Sturmian bounds for H₅⁴⁺ as a piece of the square lattice

Nuclei 1–5, each of charge 1, are fixed in the xy plane at (0,0), (0,1), (0,2), (1,1) and (2,1), in units of 1.5. An electron in ℝ³, at distances r₁, …, r₅ from them, has H = −½Δ − 1/r₁ − … − 1/r₅ in atomic units. We enclose its ground energy E.

Bounds are rounded outwards (lower ones down, upper ones up), and the ratios Mv/v up for E's lower bound and down for its upper one. Gaps and percentages of −E come from the printed bounds.

The point group C₂v makes the sites within {1,3} equivalent. The table gives the distances Rᵢⱼ, the potential of the other charges Zⱼ, and ⟨H⟩ (rounded up) in each nucleus's own 1s orbital. Distances, overlaps and matrices are shown rounded, but used unrounded.
site | to 1 | to 2 | to 3 | to 4 | to 5 | Σ Zⱼ/Rᵢⱼ | 1s energy
1 | 0 | 1.5 | 3 | 2.12 | 3.35 | 1.77 | −2.16
2 | 1.5 | 0 | 1.5 | 1.5 | 3 | 2.33 | −2.58
4 | 2.12 | 1.5 | 2.12 | 0 | 1.5 | 2.28 | −2.56
5 | 3.35 | 3 | 3.35 | 1.5 | 0 | 1.60 | −2.00
Site 2 gives E ≤ −2.58, and merging all 5 units of charge gives E ≥ −12.5.

In the inner product of −½Δ + k²/2, k/rᵢ = Σₙ Pᵢₙ/n, where Pᵢₙ projects on the n² Sturmians of shell n about site i (hydrogen orbitals, all with exponent k). So H ≥ −k²/2 exactly when K = Σ ZᵢPᵢₙ/n is at most k (Birman–Schwinger). Past shell N, replacing 1/n by 1/(N+1) raises K and gives a lower bound on E, while replacing it by 0 gives an upper bound. As Σₙ Pᵢₙ = 1, either leaves a finite matrix.

For N = 1, K ≤ 2.5 + ½Σ ZᵢPᵢ₁, and that sum's nonzero eigenvalues are those of Mᵢⱼ = S(Rᵢⱼ)Zⱼ, with the overlap S(R) = (1+kR)e^(−kR). For a positive v, the top one lies between the least and greatest (Mv)ᵢ/vᵢ (Collatz–Wielandt). At k = 3.1, S(1.5) = 0.054, S(2.12) = 0.011, S(3) = 0.00094 and the rest are under 0.0005. Here are M, with its columns summed over equivalent sites, and a v:
M | 1,3 | 2 | 4 | 5 | v | Mv/v
1 | 1.001 | 0.054 | 0.011 | <0.001 | 1 | 1.066
2 | 0.108 | 1 | 0.054 | 0.001 | 1 | 1.164
4 | 0.021 | 0.054 | 1 | 0.054 | 1 | 1.130
5 | 0.001 | 0.001 | 0.054 | 1 | 1 | 1.056
So K ≤ 2.5 + 1.164/2 ≤ 3.1, and E ≥ −4.805.
For the upper bound, K ≥ Σ ZᵢPᵢ₁. At k = 1.65, S(1.5) = 0.292, S(2.12) = 0.136, S(3) = 0.042 and S(3.35) = 0.026. Here are M, with its columns summed over equivalent sites, and a v:
M | 1,3 | 2 | 4 | 5 | v | Mv/v
1 | 1.042 | 0.292 | 0.136 | 0.026 | 6 | 1.679
2 | 0.585 | 1 | 0.292 | 0.042 | 9 | 1.668
4 | 0.272 | 0.292 | 1 | 0.292 | 8 | 1.679
5 | 0.052 | 0.042 | 0.292 | 1 | 4 | 1.757
So K reaches 1.668 ≥ 1.65, and E ≤ −1.36125.

More shells, with k tuned, give these bounds in interval arithmetic. Only functions invariant under C₂v are needed, as the ground state is positive.
N | functions | tail 5/(N+1) | lower | upper | gap/(−E) | time
1 | 4 | 5/2 | −4.68 | −1.38 | 114% | 20 ms
2 | 13 | 5/3 | −3.27 | −2.03 | 43% | 10 ms
3 | 31 | 5/4 | −2.99 | −2.53 | 16% | 20 ms
4 | 59 | 1 | −2.93 | −2.77 | 5.5% | 30 ms
6 | 158 | 5/7 | −2.903 | −2.872 | 1.1% | 50 ms
8 | 330 | 5/9 | −2.898 | −2.884 | 0.48% | 0.2 s
12 | 973 | 5/13 | −2.8940 | −2.8896 | 0.15% | 1.7 s
15 | 1796 | 5/16 | −2.8933 | −2.8909 | 0.083% | 4.0 s
From N = 8 to 15 the gap falls like N^−2.8. The upper bound passes site 2's −2.58 by N = 4. An uncertified Ritz calculation in 251 Gaussians gives −2.8924.

A cut only misprices the weight beyond it. Here, uncertified, are the N = 15 trial state's weights ⟨Pᵢₙ⟩ in percent, the Gaussians' ⟨1/rᵢ⟩ = −∂E/∂Zᵢ, and the same derivative of the N = 2 lower bound.
site | n=1 | 2 | 3 | 4 | 5 | 6 | n>6 | ⟨1/rᵢ⟩ | at N=2
1 | 9.5 | 23.9 | 36.0 | 21.8 | 4.7 | 1.4 | 2.7 | 0.625 | 0.890
2 | 44.3 | 35.6 | 14.3 | 3.0 | 1.5 | 0.5 | 0.8 | 1.05 | 1.37
4 | 36.1 | 34.0 | 22.4 | 4.6 | 1.2 | 0.5 | 1.2 | 0.963 | 1.15
5 | 3.0 | 10.6 | 24.7 | 30.0 | 18.8 | 6.4 | 6.5 | 0.457 | 0.738
So ⟨−½Δ⟩ ≈ −2.892 + 2×0.625 + 1.05 + 0.963 + 0.457 ≈ 0.83. Cutting only some sites from 8 shells to 2 drops the lower bound from −2.898 to −3.038 for {5} (4.8% of −E), −3.031 for {1,3} (4.6%), −2.915 for {4} (0.59%) and −2.912 for {2} (0.48%).

Taking one nucleus away, with the others fixed, releases its repulsion less the rise in E:
removed | N | new E | repulsion lost | net energy released
1 | 10 | [−2.3540, −2.3482] | [1.7695, 1.7696] | [1.2244, 1.2327]
2 | 13 | [−2.0908, −2.0875] | [2.3333, 2.3334] | [1.5275, 1.5333]
4 | 13 | [−2.1359, −2.1319] | [2.2761, 2.2762] | [1.5147, 1.5212]
5 | 13 | [−2.4821, −2.4797] | [1.5962, 1.5963] | [1.1826, 1.1875]
Losing nucleus 2 provably releases most among these.